The monomer–dimer gas on the bilayer trellis lattice with two types of bond

The infinite bilayer trellis lattice has sites A, B, C and D in each cell (r₁,r₂). With a bare letter meaning cell 0, the bonds of type 1 are the translates of A–A(1,0), A–B, A–C, A–C(−1,0), B–B(1,0), B–D, B–D(−1,0), C–C(1,0), C–D and D–D(1,0); those of type 2 are the translates of A–C(0,−1) and B–D(0,−1). Dimers cover bonds, no two sharing a site, with activity 3z on type 1 and z on type 2, where z = 1/2. Bound the pressure p = lim (ln Z)/N per site.

Bounds are rounded outwards (lower ones down, upper ones up). Gaps and percentages come from the printed numbers.

By Heilmann–Lieb the matching polynomial's roots are real, with squares x ≤ 4×15 = 60, as a path continues along bonds of total weight at most 15. So p is the mean of g(x) = ½ ln(1 + (1/2)x), whose derivatives alternate in sign. By Godsil, ⟨xᵏ⟩ counts closed walks of length 2k on the tree of self-avoiding paths, each outward step weighted by its activity over z.

From any site, the paths of 1, 2, … steps weigh 16, 210, 2598, 31194, 368208, and the closed walks of 2, 4, … steps 16, 16² + 5×3×13 + 15 = 466, 16³ + 2×16×210 + 5×3×13² + 15² + 2598 = 16174, then 610828 and 24242776.
With four rings of 3 bonds per cell, of total weight 108, the mean first departs from that on the tree of all non-reversing paths at k = 3: 16336 − 6×108/4 = 16174.

For k = 0, 1, …, the moments mₖ = ⟨xᵏ⟩ begin 1, 16, 466, 16174, 610828, 24242776, 994065346, 41711009398. The means of (60 − x)xᵏ begin 44, 494, 11786, 359612, 12406904, 460501214.

A Gauss, Radau or Lobatto rule replaces the spectrum by a few weighted nodes with the same moments up to order K, fixing none, one or both ends of x's range as nodes. The others are the roots of a polynomial that is orthogonal under the weight which vanishes at those ends. The rule integrates a Hermite interpolant of g, whose remainder has one sign, so rules with a node at 0 give lower bounds and the others upper bounds.
K = 1: Lobatto gives (11/15) g(0) + (4/15) g(60), so p ≥ 0.457.
   Gauss gives g(16), so p ≤ 1.099.
K = 2: Radau gives (105/233) g(0) + (128/233) g(233/8), so p ≥ 0.753.
   Radau gives (968/1073) g(247/22) + (105/1073) g(60) ≈ 0.8521 + 0.1680, so p ≤ 1.021.
K = 3: Lobatto gives 0.3882 g(0) + 0.5729 g(5893/247) + 0.03886 g(60) ≈ 0 + 0.7332 + 0.0667, so p ≥ 0.799.
   Gauss, from the roots of 35x² − 1453x + 6938, gives 0.6559 g(5.505) + 0.3441 g(36.01) ≈ 0.434 + 0.507, so p ≤ 0.941.
K = 4: Radau, from the roots of 3469x² − 186347x + 1920631, gives 0.2893 g(0) + 0.47459 g(13.907) + 0.23611 g(39.811) ≈ 0 + 0.49206 + 0.35889, so p ≥ 0.850.
   Radau, from the roots of 22879x² − 833387x + 3228211, gives 0.5960 g(4.407) + 0.388425 g(32.0191) + 0.01561 g(60) ≈ 0.3469 + 0.5504 + 0.0268, so p ≤ 0.925.
K = 5: Lobatto, from the roots of x² − 48.80x + 436.4, gives 0.2627 g(0) + 0.4533 g(11.79) + 0.2778 g(37.01) + 0.006227 g(60) ≈ 0 + 0.4376 + 0.4126 + 0.0107, so p ≥ 0.860.
   Gauss, from the roots of 1583x³ − 104244x² + 1673874x − 3807722, gives 0.47343 g(2.715) + 0.35402 g(21.05) + 0.17255 g(42.08) ≈ 0.203 + 0.433 + 0.267, so p ≤ 0.903.

Gaps are relative to the last row's midpoint, p ≈ 0.885, and K = 9 is skipped.
K | p ≥ | p ≤ | gap/p
6 | 0.874 | 0.898 | 2.7%
7 | 0.877 | 0.892 | 1.7%
8 | 0.8814 | 0.8897 | 0.94%
10 | 0.8837 | 0.8868 | 0.35%
These rules and 10 exact moments took 0.7 s. The Mayer series begins 4 − 233/8 + 8087/24 − 152707/32 ≈ −4460, with growing terms. Over a range of z, K = 8 gives:
z | p ≥ | p ≤
1/8 | 0.45408 | 0.45432
1/4 | 0.6511 | 0.6531
1/2 | 0.8814 | 0.8897
1 | 1.135 | 1.160
2 | 1.405 | 1.458
5 | 1.774 | 1.882

The covered share of the sites is ρ = ⟨zx/(1 + zx)⟩. Its derivatives in x alternate too, and the rules without the top node are Padé approximants. These are the first few.
ρ ≤ 16z/(1 + 16z) ≤ 0.8889
ρ ≥ 128z/(8 + 233z) ≥ 0.5140
ρ ≤ (560z + 6938z²)/(35 + 1453z + 6938z²) ≤ 0.8071
ρ ≥ (55504z + 1364998z²)/(3469 + 186347z + 1920631z²) ≥ 0.6397
ρ ≤ (25328z + 930226z² + 3807722z³)/(1583 + 104244z + 1673874z² + 3807722z³) ≤ 0.7607
K = 10 gives 0.711 ≤ ρ ≤ 0.725. The Bethe approximation, which ignores rings, gives p ≈ 0.8878, and that lies 0.11% of p above the upper bound.